Ising model on the triangular bilayer, with J₁, J₁′, J₃, J₄, J₄′ and J₅

The infinite triangular bilayer consists of the integer points (x, y, z) with z = 0 or 1, with metric R² = x² + xy + y² + z². Each site has a spin σ = ±1, and H = Σ J σᵢσⱼ, counting each pair once, with couplings labelled by symmetry class.

class | R² | example | pairs per site
1 | 1 | (0,0,0) to (1,0,0), Δz = 0 | 3
1′ | 1 | (0,0,0) to (0,0,1), Δz = ±1 | 1/2
3 | 3 | (0,0,0) to (1,1,0) | 3
4 | 4 | (0,0,0) to (2,0,0), Δz = 0 | 3
4′ | 4 | (0,0,0) to (1,1,1), Δz = ±1 | 3
5 | 5 | (0,0,0) to (2,0,1) | 3

Bound the ground-state energy per site, E₀, for (J₁, J₁′, J₃, J₄, J₄′, J₅) = (5, −4, 1, 1, 3, 1) and (−5, −5, 2, 2, −3, 2).

With spatial averages C = ⟨σᵢσⱼ⟩, the energy per site is E = 3J₁C₁ + (1/2)J₁′C₁′ + 3J₃C₃ + 3J₄C₄ + 3J₄′C₄′ + 3J₅C₅. An inequality that holds in every state of a small cluster can be averaged over all the cluster's symmetry images. That makes it a linear constraint on these moments in any configuration, periodic or not. Below, a, b, c, … are the values on a cluster's sites, in order, and brackets give the classes of their pairs. Each step adds a constraint that the last optimum violates, and minimizes E again. The steps were picked from a wider search, with the final certificate known.

For (5, −4, 1, 1, 3, 1), E = 15C₁ − 2C₁′ + 3C₃ + 3C₄ + 9C₄′ + 3C₅. Term by term, E ≥ −35 at the moments (C₁, C₁′, C₃, C₄, C₄′, C₅) = (−1, 1, −1, −1, −1, −1).
On the equilateral triangle a (0,0,0), b (1,0,0), c (0,1,0) [all pairs in class 1], ⟨(a+b+c)²⟩ = 3 + 6C₁ ≥ 1, as the sum is odd, so L₁ = 1 + 3C₁ ≥ 0. It was −2 at the last optimum; now linear programming gives E ≥ −25 at (−1/3, 1, −1, −1, −1, −1).
On the triangle a (0,1,0), b (1,2,0), c (2,0,1) [ab in class 3; ac, bc in 4′], (a+b+c)² ≥ 1 gives L₂ = 1 + C₃ + 2C₄′ ≥ 0. It was −2; now E ≥ −19 at (−1/3, 1, 1, −1, −1, −1).
On (0,0,0), (0,1,0), (2,0,1) [ab in 1; bc in 4′; ac in 5], (a+b+c)² ≥ 1 gives L₃ = 1 + C₁ + C₄′ + C₅ ≥ 0. It was −4/3; now E ≥ −15 at (−1/3, 1, −1, −1, 0, −2/3).
On (0,0,0), (2,0,0), (0,2,0) [all pairs in class 4], (a+b+c)² ≥ 1 gives L₄ = 1 + 3C₄ ≥ 0. It was −2; now E ≥ −13 at (−1/3, 1, −1, −1/3, 0, −2/3).
On a (0,0,0), b (1,0,0), c (2,0,0), d (0,1,0), e (0,2,0) [ab, ad, bc, bd, de in 1; be, cd in 3; ac, ae, ce in 4], ⟨(a+b+c+d+e)²⟩ = 5 + 10C₁ + 4C₃ + 6C₄ ≥ 1, so L₅ = 2 + 5C₁ + 2C₃ + 3C₄ ≥ 0. It was −8/3, but (−1/3, 1, 1/3, −1/3, −2/3, 0) still reaches −13.
On (0,0,0), (1,1,0), (0,0,1) [ac in 1′; ab in 3; bc in 4′], (b+c−a)² ≥ 1 gives L₆ = 1 − C₁′ − C₃ + C₄′ ≥ 0. It was −1; now E ≥ −35/3 at (−1/3, 1, −1/3, 1/9, −1/3, −1/3).
On a (0,0,0), b (1,0,0), c (2,0,0), d (0,1,0), e (1,1,0) [ab, ad, bc, bd, be, ce, de in 1; ae, cd in 3; ac in 4], ⟨(a+b+c+d+e)²⟩ = 5 + 14C₁ + 4C₃ + 2C₄ ≥ 1, so L₇ = 2 + 7C₁ + 2C₃ + C₄ ≥ 0. It was −8/9; now E ≥ −11 at (−1/3, 0, 1/3, −1/3, −2/3, 0).
On a (1,−1,0), b (0,0,0), c (1,0,0), d (0,1,0), e (2,0,1) [ab, ac, bc, bd, cd in 1; ce in a further class 2, with R² = 2; ad in 3; ae, de in 4′; be in 5], ⟨(a+b+c+d+e)²⟩ = 5 + 10C₁ + 2C₃ + 4C₄′ + 2C₅ + 2C₂ ≥ 1, so 2 + 5C₁ + C₃ + 2C₄′ + C₅ + C₂ ≥ 0. On a (1,−1,0), b (0,0,0), c (0,1,0), d (1,0,1), e (2,0,1) [ab, bc, de in 1; ad, bd, cd in 2; ac in 3; ae, ce in 4′; be in 5], ⟨(a+b+c−d+e)²⟩ = 5 + 2C₁ + 2C₃ + 4C₄′ + 2C₅ − 6C₂ ≥ 1, so 2 + C₁ + C₃ + 2C₄′ + C₅ − 3C₂ ≥ 0. Adding these two with weights 3 and 1 cancels C₂ and leaves 8 + 16C₁ + 4C₃ + 8C₄′ + 4C₅ ≥ 0, or L₈ = 2 + 4C₁ + C₃ + 2C₄′ + C₅ ≥ 0. It was −1/3; now E ≥ −71/7 at (−1/7, 5/7, −1/7, −1/3, −3/7, −3/7).
On a (1,−1,0), b (2,−1,0), c (0,0,0), d (1,0,0), e (2,0,0), f (0,1,0), g (1,1,0), k (0,0,1), l (0,1,1), add these lines, whose means follow the arrows:
  2kl + ab + ad + bd + be + cd + cf + de + df + dg + eg → 12C₁
  −(ck + fl) → −2C₁′
  ae + bg → 2C₃
  ag → C₄
  al + bk + el + gk → 4C₄′
  bl + ek → 2C₅
  ak + gl − (cl + fk) → 0, in class 2
Over 2⁹ states the least sum is −5, so L₉ = 5 + 12C₁ − 2C₁′ + 2C₃ + C₄ + 4C₄′ + 2C₅ ≥ 0. It was −4/3; now E ≥ −29/3 at (−1/3, −1/3, 5/9, −1/3, −7/9, 1/3).
The certificate is E + 29/3 = (1/3)L₁ + L₂ + (5/6)L₄ + L₆ + 2L₈ + (1/2)L₉, in which no term is negative. From above, a search of periodic cells suggests σ = −1 only at (0,0,0), (2,0,0), (0,1,0), (0,0,1), (1,0,1), (0,2,1), with periods (1,1,0), (3,−3,0) (12-site cell). Per cell 24 of 36, 4 of 6, 8 of 36, 24 of 36, 32 of 36 and 12 of 36 pairs are antiparallel, which matches the optimum, so E₀ = −29/3.
Relative to the ordering energy (a uniformly random configuration’s energy minus this one’s), 29/3, the gap went 262%, 159%, 97%, 55%, 34%, 34%, 21%, 14%, 4.9%, 0, and dropping one constraint reopens it to 1.1% (L₁), 14% (L₂), 6.9% (L₄), 6.9% (L₆), 3.4% (L₈) or 4.9% (L₉). For general couplings the multipliers are (3J₁ + J₁′ − 4J₃ + 2J₄′ − 12J₅)/3 on L₁, J₃ + J₄′ − 3J₅ on L₂, (J₁′ − 4J₃ + 12J₄ + 2J₄′)/12 on L₄, J₄′ − 2J₃ on L₆, (J₁′ − 4J₃ + 2J₄′ + 6J₅)/2 on L₈ and (4J₃ − J₁′ − 2J₄′)/4 on L₉. Varying J₅ alone, the proof holds for 1/3 ≤ J₅ ≤ 13/12.

For (−5, −5, 2, 2, −3, 2), E = −15C₁ − (5/2)C₁′ + 6C₃ + 6C₄ − 9C₄′ + 6C₅. With L₁ to L₉, E ≥ −81/2 at (1, 1, −1, −1/3, 1, −1).
On (0,0,0), (0,2,0), (2,0,1) [ab in 4; ac, bc in 5], (a+b+c)² ≥ 1 gives L₁₀ = 1 + C₄ + 2C₅ ≥ 0. It was −4/3; now E ≥ −73/2 at (1, 1, −1, −1/3, 1, −1/3).
On a (0,0,0), b (0,1,0), c (0,2,0), d (1,0,1), e (2,0,1) [ab, bc, de in 1; ad, bd in 2; ac in 4; be, cd in 4′; ae, ce in 5], ⟨(a−b+c−d+e)²⟩ = 5 − 6C₁ + 2C₄ − 4C₄′ + 4C₅ ≥ 1, so L₁₁ = 2 − 3C₁ + C₄ − 2C₄′ + 2C₅ ≥ 0. It was −4; now E ≥ −45/2 at (1, 1, −1, −1/3, 1/3, 1).
On a (2,−1,0), b (0,0,0), c (1,1,0), d (0,0,1), e (1,1,1) [bd, ce in 1′; ab, ac, bc, de in 3; ad, ae, be, cd in 4′], ⟨(a+b+c−d−e)²⟩ = 5 − 4C₁′ + 8C₃ − 8C₄′ ≥ 1, so L₁₂ = 1 − C₁′ + 2C₃ − 2C₄′ ≥ 0. It was −8/3; now E ≥ −33/2 at (1, 1, −1/3, −1/3, −1/3, 1/3).
On a (1,0,0), b (2,0,0), c (0,1,0), d (1,1,0), e (2,1,0), f (0,2,0), g (1,2,0), k (1,0,1), l (2,0,1), m (0,1,1), o (2,1,1), p (0,2,1), r (1,2,1), add:
  −4(kl + km + lo + mp + or + pr) − 6(ab + ac + be + cf + eg + fg) − 10(ad + bd + cd + de + df + dg) → −120C₁
  −5(ak + bl + cm + eo + fp + gr) → −30C₁′
  6(ae + af + bc + bg + cg + ef) + 4(ko + kp + lm + lr + mr + op) → 60C₃
  −4(kr + lp + mo) − 6(ag + bf + ce) → −30C₄
  −5(ao + ap + bm + br + cl + cr + ek + ep + fk + fo + gl + gm) → −60C₄′
  15(ar + bp + co + em + fl + gk) → 90C₅
  5(al + am + bk + bo + ck + cp + el + er + fm + fr + go + gp) − 10(dk + dl + dm + do + dp + dr) → 0, in class 2
Over 2¹³ states the least sum is −90, so L₁₃ = 3 − 4C₁ − C₁′ + 2C₃ − C₄ − 2C₄′ + 3C₅ ≥ 0. It was −2/3, but (1, −1/3, −7/9, −1/3, −1/9, 5/9) still reaches −33/2.
On a (1,−1,0), b (2,−1,0), c (0,0,0), d (1,0,0), e (2,0,0), f (−1,1,0), g (0,1,0), k (1,1,0), l (2,1,0), m (−1,2,0), o (0,2,0), p (1,2,0), r (0,0,1), s (2,0,1), t (0,2,1), add:
  −(ac + ad + bd + be + cf + el + fg + gm + kl + kp + mo + op) − 2(cd + cg + de + dg + dk + ek + gk + go + ko) → −30C₁
  −(cr + es + ot) → −3C₁′
  ae + bc + ck + cm + do + eg + ep + fo + lo → 9C₃
  af + ak + bg + bl + ce + co + dm + dp + eo + fk + gl + mp → 12C₄
  −(as + br + dt + ft + gs + kr + lt + mr + ps) → −9C₄′
  cs + ct + er + et + or + os → 6C₅
Over 2¹⁵ states the least sum is −19, so L₁₄ = 19 − 30C₁ − 3C₁′ + 9C₃ + 12C₄ − 9C₄′ + 6C₅ ≥ 0. It was −50/3; now E ≥ −23/2 at (1/3, 1, 0, −1/3, 0, −1/3).
The certificate is E + 23/2 = (15/37)L₁₀ + (3/2)L₁₁ + (417/296)L₁₂ + (3/74)L₁₃ + (51/148)L₁₄ + (5/296)(1 − C₁′). Take σ = −1 only where x − y ≡ 0, 1, 2, 3 mod 8 (16-site cell). Per cell 16 of 48, 0 of 8, 24 of 48, 32 of 48, 24 of 48 and 32 of 48 pairs are antiparallel, which matches the optimum, so E₀ = −23/2.
Relative to the ordering energy, 23/2, the gap went 252%, 217%, 96%, 43%, 43%, 0, and dropping one constraint reopens it to 0.99% (L₁₀), 26% (L₁₁), 31% (L₁₂), 0.97% (L₁₃) or 43% (L₁₄). The simpler choice of σ = −1 only where y ≡ 0, 1 mod 4 (8-site cell) has moments (1/3, 1, −1/3, −1/3, −1/3, −1/3), so the certificate's nonzero term is L₁₁ = 2/3, and it lies (3/2)·(2/3) = 1 above the lower bound.

The searches whose results were kept took 0.9 s.